Two coupled potential curves

(a) A particle on the line with two internal states has H = −d²/dx² + [[V₁, C], [C, V₂]] (ħ²/2m = 1), with V₁ = x² + x, V₂ = x² − x and C = 1/2. Enclose its lowest energy E₀.
(b) As in (a), with C = 1.

Bounds are rounded outwards (lower ones down, upper ones up). Gaps and percentages come from the rounded numbers as printed.

(a) Each channel obeys −d²/dx² ≥ W′ − W² with a W of its own. So with Uᵢ = Vᵢ + Wᵢ′ − Wᵢ², H ≥ E if U₁ > E and (U₁ − E)(U₂ − E) ≥ C² everywhere.

The uncoupled oscillators' W₁ = x + 1/2 and W₂ = x − 1/2 give the constants 3/4 and 3/4, so E₀ ≥ 3/4 − √(1/4) = 1/4 = 0.25.

Take W₁ = 9x/10 + 3/10 and W₂ = 9x/10 − 3/10, and E = 3/10. Then
  U₁ − E = 19x²/100 + 23x/50 + 51/100 = (19/100)(x + 23/19)² + 22/95
  U₂ − E = 19x²/100 − 23x/50 + 51/100
  (U₁ − E)(U₂ − E) − C² = 361x⁴/10000 − 89x²/5000 + 101/10000 = (361/10000)(x² − 89/361)² + 1427/180500
so E₀ ≥ 3/10 = 0.3.

Upper bound. Put exp(−a(x − bᵢ)²/2) in channel i, with overlap exp(−a(b₁ − b₂)²/4). For a = 15/16, b₁ = −3/8 and b₂ = 3/8, the channels' energies are 15/32 + 8/15 − 15/64 = 737/960 and 15/32 + 8/15 − 15/64 = 737/960, and their coupling is e^(−135/1024)/2. So E₀ ≤ 737/960 − √(e^(−135/512)/4) < 0.3295.

So 0.3000 ≤ E₀ ≤ 0.3295, a gap of 3.6% of the height above the lower adiabatic curve's minimum (0.829). Numerically (uncertified) E₀ ≈ 0.32868. On the same scale the lower bounds 0.2500 and 0.3000 miss it by 9.5% and 3.5%, and the upper by 0.099%.

(b) The uncoupled oscillators' W₁ = x + 1/2 and W₂ = x − 1/2 give the constants 3/4 and 3/4, so E₀ ≥ 3/4 − √1 = −1/4 = −0.25.

Take W₁ = 15x/16 + 1/4 and W₂ = 15x/16 − 1/4, and E = −3/20. Then
  U₁ − E = 31x²/256 + 17x/32 + 41/40 = (31/256)(x + 68/31)² + 1097/2480
  U₂ − E = 31x²/256 − 17x/32 + 41/40
  (U₁ − E)(U₂ − E) − C² = 961x⁴/65536 − 87x²/2560 + 81/1600 = (961/65536)(x² − 5568/4805)² + 9513/307520
so E₀ ≥ −3/20 = −0.15.

For a = 11/12, b₁ = −1/4 and b₂ = 7/24, the channels' energies are 11/24 + 6/11 − 3/16 = 431/528 and 11/24 + 6/11 − 119/576 = 5051/6336, and their coupling is e^(−1859/27648). So E₀ ≤ 10223/12672 − √((11/1152)² + e^(−1859/13824)) < −0.12828.

So −0.15000 ≤ E₀ ≤ −0.12828, a gap of 2.5% of the height above the lower adiabatic curve's minimum (0.871). Numerically (uncertified) E₀ ≈ −0.129028. On the same scale the lower bounds −0.25000 and −0.15000 miss it by 14% and 2.4%, and the upper by 0.086%.